The Neumann gap of a polyomino of 20 squares

· · A · · · ·
· B C D · · ·
· E F G · H ·
· · I J K L M
N O P Q R · ·
· · S T · · ·

With ∂ψ/∂n = 0 on the boundary of these 20 unit squares, the continuum −∇² has λ₁ = 0. Bound λ₂. Refine the bounds with high-order elements.

Bounds are rounded outwards (lower ones down, upper ones up). Widths come from the printed bounds.

Let m be the mean of ψ on a square. Over adjacent pairs, Σ(m − m′)² ≤ ∫|∇ψ|², and the variance within the squares is at most ∫|∇ψ|²/π². Adding the variances between and within them gives 1/λ₂ ≤ 1/a + 1/π², where a is the gap of the squares' graph Laplacian.

Dropping BE, DG, GJ, JQ, KR and ST leaves a tree. Join every pair of squares by its path. By Cauchy–Schwarz, 20/a is at most the largest total length of the paths through one link.

link | smaller side | sizes | each side's summed distances to it | total length
FI | ABCDEFG | 7, 13 | 9, 30 | 7×13 + 13×9 + 7×30 = 418
IP | NOPQRST | 7, 13 | 9, 30 | 7×13 + 13×9 + 7×30 = 418
IJ | HJKLM | 5, 15 | 9, 32 | 5×15 + 15×9 + 5×32 = 370
JK | HKLM | 4, 16 | 5, 47 | 4×16 + 16×5 + 4×47 = 332
CF | ABCD | 4, 16 | 3, 45 | 4×16 + 16×3 + 4×45 = 292
KL | HLM | 3, 17 | 2, 63 | 3×17 + 17×2 + 3×63 = 274
PQ | QRT | 3, 17 | 2, 47 | 3×17 + 17×2 + 3×47 = 226
OP | NO | 2, 18 | 1, 49 | 2×18 + 18×1 + 2×49 = 152
HL | H | 1, 19 | 0, 81 | 19 + 81 = 100
LM | M | 1, 19 | 0, 81 | 19 + 81 = 100
NO | N | 1, 19 | 0, 67 | 19 + 67 = 86
QR | R | 1, 19 | 0, 65 | 19 + 65 = 84
QT | T | 1, 19 | 0, 65 | 19 + 65 = 84
AC | A | 1, 19 | 0, 63 | 19 + 63 = 82
BC | B | 1, 19 | 0, 63 | 19 + 63 = 82
CD | D | 1, 19 | 0, 63 | 19 + 63 = 82
EF | E | 1, 19 | 0, 51 | 19 + 51 = 70
FG | G | 1, 19 | 0, 51 | 19 + 51 = 70
PS | S | 1, 19 | 0, 51 | 19 + 51 = 70

So a ≥ 10/209 and λ₂ ≥ 0.0476. The full Laplacian has the diagonal (1, 2, 4, 2, 2, 4, 3, 1, 3, 4, 3, 3, 1, 1, 2, 4, 4, 2, 2, 2). With 0.16 taken off it, the pivots are 0.840, 1.84, 2.11, 1.37, 1.11, 1.56, 0.479, 0.840, 0.063, −153, 2.85, 1.30, 0.070, 0.840, 0.650, 2.33, 3.65, 0.044, 0.935, 0.223. Only J's is negative, so a > 0.16 and λ₂ ≥ 0.157. From above, try a bilinear ψ with these corner values:

  ·   · −16 −17   ·   ·   ·   ·
  · −15 −15 −14 −12   ·   ·   ·
  · −14 −13 −11 −10  21  20   ·
  · −13  −9  −5   1  16  20  23
  1   1  −1   0   5  11  21  23
  1   1   2   3   5   7   ·   ·
  ·   ·   3   4   4   ·   ·   ·

Summed from A to T, ∫|∇ψ|² = (28 + 16 + 52 + 52 + 84 + 208 + 532 + 76 + 300 + 304 + 744 + 354 + 40 + 0 + 24 + 60 + 96 + 136 + 12 + 10)/6 = 1564/3, ∫ψ² = (8662 + 7318 + 6346 + 4996 + 5442 + 3352 + 1666 + 13372 + 654 + 154 + 2802 + 10572 + 17050 + 36 + 30 + 66 + 426 + 1828 + 330 + 580)/36 = 42841/18 and ∫ψ = 0. Without its mean, ψ gives λ₂ ≤ 0.220. On triangles of diameter h, Crouzeix–Raviart elements with Liu's correction, and conforming linear ones, give these lower and upper bounds:

h | edges | lower | upper | width/upper | time
1 | 135 | 0.173 | 0.224 | 23% | 7 ms
1/2 | 510 | 0.187 | 0.207 | 9.7% | 10 ms
1/4 | 1980 | 0.1928 | 0.2006 | 3.9% | 30 ms
1/8 | 7800 | 0.1951 | 0.1982 | 1.6% | 0.2 s (also bounding λ₃ to λ₆)

The finest mesh also proves λ₃ ≥ ρ = 0.255. For a normalized trial state u of energy Λ < ρ and a field σ with div σ = −Λu and σ·n = 0 on the walls, let η² = ∫|σ − ∇u|². Lehmann–Goerisch gives 1/λ₂ ≤ 1/Λ + ρη²/(Λ²(ρ − Λ)).

degree | triangles | η² | lower | upper Λ | width/upper | time
2 | 80 | 0.0061 | 0.175 | 0.201 | 13% | 10 ms
3 | 320, graded | 7.7×10⁻⁵ | 0.19636 | 0.196705 | 0.18% | 30 ms
4 | 560, graded | 2.11×10⁻⁶ | 0.1966409 | 0.1966502 | 0.0047% | 80 ms